Local energies of the spin-½ XXZ bond-alternating chain

Each cell n ∈ ℤ has spins aₙ and bₙ of length ½ (ħ = 1), and

H = Σₙ [aˣₙbˣₙ + aʸₙbʸₙ + 0.5 aᶻₙbᶻₙ + 2 (bˣₙaˣₙ₊₁ + bʸₙaʸₙ₊₁) + bᶻₙaᶻₙ₊₁].

Bound the ground-state energy per cell, e, by Barta's inequality with Jastrow functions.

Bounds are rounded outwards (lower ones down, upper ones and ⟨H⟩ up). Gaps come from the printed bounds.

Turning every aₙ by π about z leaves no positive off-diagonal element. The ground state is then nonnegative, so for any ψ > 0, e is an average of the local energy Hψ/ψ per cell over configurations, and at least its minimum. A pattern lists the sites in the order a₁, b₁, a₂, … and repeats.

For ψ = 1 the local energy is 0.375 on ↑↑, −1.875 on ↑↓, −0.75 on ↑↑↑↓, −1.125 on ↑↑↓↓ and −1.375 on ↑↑↓↑↓↓, and a search of all patterns finds nothing lower than −1.875.

For ψ = Πₙ u^(2 aᶻₙbᶻₙ) v^(2 bᶻₙaᶻₙ₊₁), lowering aᶻₙ and raising bᶻₙ multiplies ψ by v^(−2bᶻₙ₋₁ + 2aᶻₙ₊₁); lowering bᶻₙ and raising aᶻₙ₊₁, by u^(−2aᶻₙ + 2bᶻₙ₊₁) (with the values before the move).

pattern | local energy | at u = 9/10, v = 3/5
↑↑ | 0.375 | 0.3750
↑↓ | −0.375 − 0.5v² − u² | −1.3650
↑↑↑↓ | −0.75 | −0.7500
↑↑↓↓ | −0.125 − u⁻² | −1.3596
↑↓↓↑ | 0.125 − 0.5v⁻² | −1.2639
↑↑↓↑↓↓ | −0.875 − (1/3)u⁻² − (1/6)v² | −1.3465

Each piece of the local energy depends on at most four consecutive spins, so a configuration is a path through overlapping words, and the lowest is a cycle. The table shows a few, including the lowest from a search of them all, the pattern ↑↓, so e ≥ −1.365.

A matrix-product state of bond dimension 32 gives e ≤ −1.3009. Each row below optimizes one factor for every product of z components of its type and of even degree. Distances count places in the order above. The factors printed above were simplified, so a row of the same type can do better. A gap is the distance to −1.3009 as a fraction of |e| ≈ 1.3009.

products | factors | e ≥ | gap | some lowest patterns | ⟨H⟩ in ψ | time
pairs, distance ≤ 1 | 2 | −1.357 | 4.3% | ↑↓, ↓↑, ↑↑↓↓ | −1.084 | 0.01 s
pairs, distance ≤ 2 | 4 | −1.357 | 4.3% | ↑↓, ↓↑, ↑↑↓↓ | −1.008 | 0.02 s
pairs, distance ≤ 3 | 6 | −1.319 | 1.4% | ↑↓, ↓↑, ↑↑↓↓ | −1.175 | 0.02 s
pairs, distance ≤ 4 | 8 | −1.318 | 1.3% | ↑↓↓↑, ↑↑↓↓↑↓, ↑↓↓↑↓↑ | −1.170 | 0.04 s
pairs, distance ≤ 5 | 10 | −1.318 | 1.3% | ↑↓, ↑↓↓↑, ↑↓↓↑↓↑ | −1.173 | 0.07 s
pairs, distance ≤ 6 | 12 | −1.318 | 1.3% | ↑↓, ↓↑, ↑↓↓↑ | not computed | 0.3 s
degree ≤ 4, distance ≤ 3 | 8 | −1.312 | 0.85% | ↑↓, ↓↑, ↑↑↓↓ | −1.094 | 0.04 s
degree ≤ 4, distance ≤ 4 | 16 | −1.312 | 0.85% | ↑↓, ↓↑, ↑↑↑↓↓↓ | −1.092 | 0.1 s

So local energies and that state give −1.312 ≤ e ≤ −1.3009. The lower bound comes from the optimized factors of the row “degree ≤ 4, distance ≤ 3”, by a separate certificate that is not printed. For comparison, locally translation-invariant density matrices on eight spins give e ≥ −1.3034 (0.2 s), a gap of 0.0025, which is 4.4 times narrower than the 0.0111 of local energies. Altogether, with those density matrices, −1.3034 ≤ e ≤ −1.3009.